Partition function of an Ising spin glass on a bipyramid over a 7-gon

Spins σ = ±1 on sites a to i have H = −ΣJσσ′ over 21 bonds.
J = 1: ad, af, bc, cd, ci, de, di
J = −1: ab, ac, ae, ag, ah, bh, bi, ef, ei, fg, fi, gh, gi, hi
Bound ln Z at kT = 2.

Bounds are rounded outwards (lower ones down, upper ones up), and the gaps between them come from the printed numbers.

As a trial state, keep only the tree ab, ae, af, bc, cd, di, fg, hi. Correlations multiply along it, with t = tanh(1/2) = 0.4621, so the other bonds' J⟨σσ⟩ are: ac via b, t²; ad via bc, −t³; ag via f, t²; ah via bcdi, −t⁵; bh via cdi, t⁴; bi via cd, −t³; ci via d, t²; de via cba, t⁴; ef via a, t²; ei via abcd, −t⁵; fi via abcd, t⁵; gh via fabcdi, t⁷; gi via fabcd, −t⁶. Gibbs–Bogoliubov adds (4t² − 2t³ + 2t⁴ − t⁵ − t⁶ + t⁷)/T to 9 ln 2 + 8 ln cosh(1/2), so ln Z ≥ 7.560. Retuning the tree's correlations gives 7.780, with af moving most, to 0.85.

If a random tree contains each bond with probability ρ, then H is the mean of tree models with couplings J/ρ, and convexity bounds ln Z from above. With the three trees
af, ah, bc, bi, di, ei, fg, hi
ab, af, ag, bh, cd, de, ef, hi
ab, ac, ad, ae, ci, fi, gh, gi
equally likely, ln Z ≤ 9 ln 2 + 2 ln cosh(3/4) + 6 ln cosh(3/2) ≤ 11.888. Over all 35,287 spanning trees, ρ is the effective resistance: 179/497 on ab, ac, ad, ae, af, ag, ah, bi, ci, di, ei, fi, gi, hi; 30/71 on bc, bh, cd, de, ef, fg, gh. That gives 11.763.

Any n sites can hold Σρ ≤ n − 1, and within that limit the best ρ evens out |J|/ρ. The densest part is the whole graph, with Σ|J| = 21 for eight tree bonds. So ln Z ≤ 9 ln 2 + 8 ln cosh(21/16) ≤ 11.753, whatever the signs.

Splitting Z by the relative signs of some spins merges them into one, which feels the sum of their fields. Each line bounds one branch's ln Z with its own best ρ, after any constant ΣJσσ′/T among the merged spins.
a = i: field −2b + 2d − 2e − 2g − 2h; 8 ln 2 + 3 ln cosh(4/3) + 2 ln cosh(5/4) + 2 ln cosh(1) ≤ 9.807
a = −i: field −2c + 2f; 8 ln 2 + 2 ln cosh(1) + 2 ln cosh(3/4) + 3 ln cosh(2/3) ≤ 7.552
a = i = h: field −3b + 2d − 2e − 3g; −1 + 7 ln 2 + 2 ln cosh(3/2) + 2 ln cosh(5/4) + 2 ln cosh(1) ≤ 7.702
a = i = −h: field −b + 2d − 2e − g; 1 + 7 ln 2 + 2 ln cosh(5/4) + 4 ln cosh(3/4) ≤ 8.157
a = −i = h: field −b − 2c + 2f − g; 7 ln 2 + 4 ln cosh(1) + 2 ln cosh(3/4) ≤ 7.104
a = −i = −h: field b − 2c + 2f + g; 7 ln 2 + 4 ln cosh(1) + 2 ln cosh(3/4) ≤ 7.104
a = i = h = d: field −3b + c − e − 3g; 6 ln 2 + 2 ln cosh(3/2) + ln cosh(1) + 2 ln cosh(3/4) ≤ 6.82008
a = i = h = −d: field −3b − c − 3e − 3g; −2 + 6 ln 2 + 3 ln cosh(3/2) + 2 ln cosh(1) ≤ 5.59277
a = i = −h = d: field −b + c − e − g; 2 + 6 ln 2 + 2 ln cosh(3/4) + 3 ln cosh(2/3) ≤ 7.29787
a = i = −h = −d: field −b − c − 3e − g; 6 ln 2 + ln cosh(3/2) + 4 ln cosh(3/4) ≤ 6.04739
a = −i = h = d: field −b − c + e + 2f − g; 6 ln 2 + 3 ln cosh(1) + 2 ln cosh(3/4) ≤ 5.97676
a = −i = h = −d: field −b − 3c − e + 2f − g; 6 ln 2 + ln cosh(3/2) + 4 ln cosh(1) ≤ 6.74945
a = −i = −h = d: field b − c + e + 2f + g; 6 ln 2 + 3 ln cosh(1) + 2 ln cosh(3/4) ≤ 5.97676
a = −i = −h = −d: field b − 3c − e + 2f + g; 6 ln 2 + ln cosh(3/2) + 4 ln cosh(1) ≤ 6.74945
The table sums Z over these branches and those of further splits, giving each its own retuned tree for the lower bound. The spins are picked greedily for the upper bound, in an untimed search. Gaps are relative to ln Z − 9 ln 2, which by enumeration is 1.995.
spins merged | ln Z ≥ | ln Z ≤ | gap | time
ai | 7.971 | 9.907 | 97% | 0.07 s
aih | 8.054 | 9.004 | 48% | 0.1 s
aihd | 8.127 | 8.627 | 25% | 0.2 s
aihdb | 8.170 | 8.410 | 12% | 0.3 s
aihdbf | 8.233 | 8.234 | 0.050% | 0.04 s

Of 14 rings of 3 bonds, 10 are frustrated; of 35 rings of 4 bonds, 16 are frustrated. Enumeration gives the levels −11 (×2), −9 (×14), −7 (×18), −5 (×68), … and ln Z = 8.233. Bethe's choice ρ = 1 gives 8.761, which the bounds already show to be too high. At other temperatures, without branching, ln Z is bounded as follows.
T | tree ≥ | exact | reweighted ≤
8 | 6.30 | 6.39 | 6.67
4 | 6.55 | 6.81 | 7.85
1 | 12.15 | 12.49 | 21.74
1/2 | 22.75 | 22.82 | 42.70